One proton and six neutrons in the 0f7/2 shell with J = 0 and J = 1 pairing: bounds on the lowest T = 5/2 level

One proton and six neutrons occupy one j = 7/2 orbit, a finite basis of 16 states, as in the simplest model of ⁴⁷Sc on a ⁴⁰Ca core. In MeV,
H = −n₀ − n₁,
where n_J counts the pairs of angular momentum J = 0, …, 7 (isospin 1 for even J, 0 for odd). Bound E, the lowest of the 21 levels with isospin T = 5/2 and any total spin I.

After allowing for any numerical error, bounds are rounded outwards (lower ones down, upper ones up), and the certificate's collected terms down. Gaps and percentages come from the printed numbers.

⟨H⟩ depends only on the mean n_J ≥ 0, so minimizing it under any conditions that every state obeys bounds E from below. There are 7·6/2 = 21 pairs, so E ≥ 21·(−1) = −21. Written as a sum over pairs, T² fixes Y = n₀ + n₂ + n₄ + n₆ at T(T + 1)/2 + 3·7·5/8 = 35/2. These sum rules still give −21.00, at n₀ = 35/2 and n₁ = 7/2.

The square of the rank-k multipole operator (k = 1, …, 7) can't be negative. Recoupled into pairs, it is G_k = 7 + 2 Σ R_k(J) n_J ≥ 0, with R_k(J) = −8(−1)^J{7/2 7/2 J; 7/2 7/2 k} (a 6j symbol). The isovector one (k ≥ 1) is G′_k = 21 + 2 (Σ_(J even) − 3 Σ_(J odd)) R_k(J) n_J ≥ 0. The SO(5) quasi-spin Casimir gives n₀ = [(7 − v)(15 − v)/4 + t(t + 1) − 35/4]/8 at seniority v and reduced isospin t. State counting allows (v, t) = (1, 1/2), (3, 3/2) and (3, 1/2), with n₀ = 13/8, 7/8 and 1/2, so 1/2 ≤ n₀ ≤ 13/8.

Of these 16 inequalities the minimum violates eight. Each step imposes the violated one that raises the bound most. Only the closest runners-up are named, and bounds come from the unrounded minima.
1. Imposing n₀ ≤ 13/8 gives E ≥ −5.13, at n₀ = 13/8, n₁ = 7/2 and n₂ = 127/8. In its place, G₁ (which was −35) would give −9.05, G₇ (which was −23) would give −9.70 and G₃ (which was −32) would give −9.76.
2. G₁ = 7 − (126 n₀ + 118 n₁ + 102 n₂ + 78 n₃ + 46 n₄ + 6 n₅ − 42 n₆ − 98 n₇)/63 is −28.5 there. Imposing G₁ ≥ 0 gains nothing, but moves the minimum to n₀ = 13/8, n₁ = 7/2, n₂ = 245/72 and n₆ = 449/36.
3. G₃ = 7 − (462 n₀ + 286 n₁ + 22 n₂ − 186 n₃ − 202 n₄ + 6 n₅ + 238 n₆ − 98 n₇)/231 is −13.8 there. Imposing G₃ ≥ 0 gives E ≥ −4.13, at n₀ = 13/8, n₁ ≈ 2.50, n₄ ≈ 8.02, n₆ ≈ 7.85 and n₇ ≈ 0.999. In its place, G′₇ (which was −1.8) would give no gain.
4. G₅ = 7 − (6006 n₀ + 286 n₁ − 3146 n₂ + 78 n₃ + 2678 n₄ − 2178 n₅ + 742 n₆ − 98 n₇)/3003 is −5.55 there. Imposing G₅ ≥ 0 gives E ≥ −3.13, at n₁ ≈ 3.13, n₂ ≈ 1.61, n₄ ≈ 6.95, n₆ ≈ 8.94 and n₇ ≈ 0.374. In its place, G′₂ (which was −1.3) would give −4.05.
5. G′₂ = 21 + (210 n₀ − 510 n₁ + 98 n₂ − 30 n₃ − 70 n₄ + 330 n₅ − 70 n₆ − 294 n₇)/105 is −4.3 there. Imposing G′₂ ≥ 0 gives E ≥ −3.12, at n₀ ≈ 0.704, n₁ ≈ 2.41, n₂ ≈ 2.21, n₄ ≈ 6.38, n₆ ≈ 8.20 and n₇ ≈ 1.09. In its place, n₀ ≥ 1/2 would give −3.12.
Now all 16 hold, and n₀ ≤ 13/8 is no longer tight. For a certificate, subtract the conditions with rounded multipliers, collect terms, and give all 21 pairs the lowest coefficient:
H ≥ H − 0.1866 G₁ − 0.1984 G₃ − 0.182 G₅ − 0.003397 G′₂ − 0.4982 (Y − 35/2)
≥ 4.6781 − 0.3710 n₀ − 0.3711 n₁ − 0.3711 n₂ + 0.0769 n₃ − 0.3709 n₄ − 0.1198 n₅ − 0.3710 n₆ − 0.3709 n₇
≥ 4.6781 − 21·0.3711 ≥ −3.12.
Leaving out one group at a time, the linear program falls to −5.07 without the odd-rank G_k and by just 0.004 (before rounding) without the G′_k, and can spare seniority or the even-rank G_k.

Trial states in this sector bound E from above. The one of seniority 1, with n_J ≈ 1.63, 0.29, 2.94, 0.68, 5.29, 1.07, 7.64, 1.46, gives E ≤ −1.91. The best T = 5/2 vector in 22 determinants (10 ms), with n_J ≈ 1.55, 0.43, 3.02, 0.48, 5.42, 1.04, 7.51, 1.56, gives E ≤ −1.97. The best vector's excess of 1.15 MeV over −3.12 comes from the certificate's terms (multiplier times value in the unrounded state), led by 0.2513·1.04 for n₅ (23%), 0.1984·1.10 for G₃ (19%), 0.448·0.477 for n₃ (19%), 0.182·1.13 for G₅ (18%) and 0.1866·1.00 for G₁ (16%).

For O of the form a†a†a† (T1) or a†a†a (T2), the three-body terms of O†O + OO† ≥ 0 cancel, which leaves 37 matrix conditions on the n_J, of size ≤ 8. Step 5 violates 14, above all T2 at rank 3/2 and isospin 1/2. That one implies −36 n₀ − 100 n₁ + 93 n₂ + 63 n₃ − 9 n₄ + 139 n₅ − 19 n₆ − 27 n₇ ≥ 0, where step 5 has −303, and this cut alone gives −2.76. With all 37, a minimum (uncertified) has n_J ≈ 1.63, 0.94, 3.32, 0.05, 5.52, 0.68, 7.03, 1.84.
conditions | E ≥ | gap | time
sum rules | −21.00 | 1812% | <1 ms
linear program | −3.12 | 110% | 2 ms
+ T1 | −3.02 | 100% | 30 ms
+ T2 | −2.57 | 57% | 70 ms
Gaps to the upper bound are shares of the 1.05 MeV of binding below −0.92, the mean energy of all T = 5/2 states. So −2.57 ≤ E ≤ −1.97 MeV, with the lower bound from the T2 row, whose own certificate isn't printed.

With one proton, other numbers of neutrons and the least isospin that each allows, the two lower bounds and the upper one are:
neutrons | levels | linear program | + T1, T2 | E ≤
4 | 45 | −2.86 | −2.50 | −1.92
5 | 38 | −3.05 | −2.45 | −1.88
6 | 21 | −3.12 | −2.57 | −1.97
7 | 7 | −3.04 | −2.14 | −1.49
8 | 1 | −1.50 | −1.50 | −1.49
The second difference E(5) + E(7) − 2E(6) is therefore between −0.65 and 1.77 MeV. Its sign is left open.